Casimir bounds for Fe₈Mn₈ as an octagonal prism

Sites 1…8 are Fe³⁺ (s = 5/2); sites 9…16 are Mn²⁺ (s = 5/2). H = Σ J Sᵢ·Sⱼ over 24 bonds (model values, cm⁻¹):
J = 30 on 1–2, 1–8, 2–3, 3–4, 4–5, 5–6, 6–7, 7–8
J = 20 on 1–9, 2–10, 3–11, 4–12, 5–13, 6–14, 7–15, 8–16
J = 3 on 9–10, 9–16, 10–11, 11–12, 12–13, 13–14, 14–15, 15–16
Bound E₀, the lowest of its 2.8×10¹² energies, by splitting H into solvable pieces.

Bounds, including those in the coupled state's steps, are rounded outwards (lower ones down, upper ones up). Gaps, the slack and its shares come from the printed numbers.

If H is a sum of pieces, E₀ is at least the sum of their lowest eigenvalues. S(A) sums the spins on the sites A, so S(A)² = Σ s(s+1) + 2Σ Sᵢ·Sⱼ. Two such spins of sizes a and b, coupled to c (written a ⊗ b → c), have S(A)·S(B) = [c(c+1) − a(a+1) − b(b+1)]/2. Images are under the 16 symmetries generated by (2 8)(3 7)(4 6)(10 16)(11 15)(12 14) and (1 2 3 4 5 6 7 8)(9 10 11 12 13 14 15 16).

Minimizing each bond, E₀ ≥ −8×30×(5/2)×(5/2 + 1) − 8×20×(5/2)×(5/2 + 1) − 8×3×(5/2)×(5/2 + 1) = −3710. That would need S₁·S(2,8,9) = −3×8.75 = −26.25, below its minimum −21.25.

A star is a site with some of its neighbours. A linear program shares the couplings among stars:
  15 S₁·S(2,8,9) ≥ −15×(5/2)×(15/2 + 1) = −318.75 [8 images]
  1.5 S₉·S(1,10,16) ≥ −1.5×(5/2)×(15/2 + 1) = −31.875 [8 images]
  3.5 S₁·S₉ ≥ −3.5×(5/2)×(5/2 + 1) = −30.625; likewise S₂·S₁₀, S₃·S₁₁, S₄·S₁₂, S₅·S₁₃, S₆·S₁₄, S₇·S₁₅ and S₈·S₁₆
Pairs in several pieces get their full J: 2×15 = 30 on 1–2; 15 + 3.5 + 1.5 = 20 on 1–9; 2×1.5 = 3 on 9–10 (and pairs equivalent by symmetry). So E₀ ≥ −8×318.75 − 8×31.875 − 8×30.625 = −3050. Bicliques such as S(1,10)·S(2,9) gain nothing.

Any state's mean energy bounds E₀ from above. A collinear state with 2, 4, 6, 8, 9, 11, 13, 15 down satisfies every bond and gives −8×187.5 − 8×125 − 8×18.75 = −2650. In a coupled state Sᵢ acts as gᵢS(A) (projection theorem), with g = 1 at first. Joining A to B adds the energy K times the product S(A)·S(B), where K = Σ J gᵢgⱼ over the bonds between them:
  Align S(1,3,10) to 15/2: g = 1/3.
  Align S(4,6,13) to 15/2: g = 1/3.
  Align S(7,16) to 5: g = 1/2.
  Align S(9,11,15) to 15/2: g = 1/3.
  Align S(12,14) to 5: g = 1/2.
  S(1,3,10) with S₂, 15/2 ⊗ 5/2 → 5: product (30 − 63.75 − 8.75)/2 = −21.25, K = 2×30×(1/3) + 20×(1/3) = 80/3, energy −1700/3; g scales by (63.75 − 21.25)/30 = 17/12 and −5/12.
  S(1,2,3,10) with S(7,16), 5 ⊗ 5 → 10: product (110 − 30 − 30)/2 = 25, K = 0, energy 0; g scales by 1/2 and 1/2.
  S(1,2,3,7,10,16) with S₈, 10 ⊗ 5/2 → 15/2: product (63.75 − 110 − 8.75)/2 = −27.5, K = 30×(17/72) + 30×(1/4) + 20×(1/4) = 235/12, energy −12925/24; g scales by (110 − 27.5)/63.75 = 22/17 and −5/17.
  S(1,2,3,7,8,10,16) with S(12,14), 15/2 ⊗ 5 → 25/2: product (168.75 − 63.75 − 30)/2 = 37.5, K = 0, energy 0; g scales by (63.75 + 37.5)/168.75 = 3/5 and 2/5.
  S(1,2,3,7,8,10,12,14,16) with S(9,11,15), 25/2 ⊗ 15/2 → 5: product (30 − 168.75 − 63.75)/2 = −101.25, K = 2×20×(11/60)×(1/3) + 20×(33/170)×(1/3) + 2×3×(11/60)×(1/3) + 2×3×(1/5)×(1/3) + 2×3×(33/170)×(1/3) = 7487/1530, energy < −495.46; g scales by (168.75 − 101.25)/30 = 9/4 and −5/4.
  S(1,2,3,7…12,14,15,16) with S₅, 5 ⊗ 5/2 → 15/2: product (63.75 − 30 − 8.75)/2 = 12.5, K = 0, energy 0; g scales by (30 + 12.5)/63.75 = 2/3 and 1/3.
  S(1,2,3,5,7…12,14,15,16) with S(4,6,13), 15/2 ⊗ 15/2 → 0: product (0 − 63.75 − 63.75)/2 = −63.75, K = 30×(11/40)×(1/3) + 2×30×(1/3)×(1/3) + 20×(1/3)×(1/3) + 30×(99/340)×(1/3) + 2×20×(3/10)×(1/3) + 2×3×(3/10)×(1/3) = 58601/3060, energy −58601/48.
So E₀ ≤ −1700/3 − 12925/24 − 495.46 − 58601/48 < −2821.5, with S = 0.

method | certified E₀ | relative gap to −2928.6
24 bonds | ≥ −3710.0 | 27%
+ 64 stars | ≥ −3050.0 | 4.1%
+ 8 bicliques | ≥ −3050.0 | 4.1%
+ mixtures of S(A)², S(B)², S(A)·S(B) on pairs, ≤ 6 connected sites, stars or bicliques (<0.1 s) | ≥ −3050.0 | 4.1%
SDP, ⟨O†O⟩ ≥ 0 for O linear in the spins (13 moments, <0.1 s) | ≥ −3710.1 | 27%
SDP, O quadratic (529 moments, 0.7 s) | ≥ −2933.5 | 0.17%
collinear | ≤ −2650.0 | 9.5%
coupled | ≤ −2821.5 | 3.7%
matrix-product state (80 multiplets kept, S = 0, 5 s) | ≤ −2928.6 | 0

Uncertified ⟨Sᵢ·Sⱼ⟩, averaged over images, in the matrix-product state (coupled state in brackets): −6.79 (−6.72) on 1–2, −7.11 (−6.59) on 1–9, −6.69 (−6.47) on 9–10. The last split's slack, −2928.6 + 3050 = 121.4, divides among its pieces by how far their means in that state (from unrounded correlations) exceed their minima:
piece | mean | minimum | share with images
15 S₁·S(2,8,9) | −310.47 | −318.75 | 55%
3.5 S₁·S₉ | −24.9 | −30.625 | 38%
1.5 S₉·S(1,10,16) | −30.73 | −31.875 | 8%
Rounding makes the shares total 101%.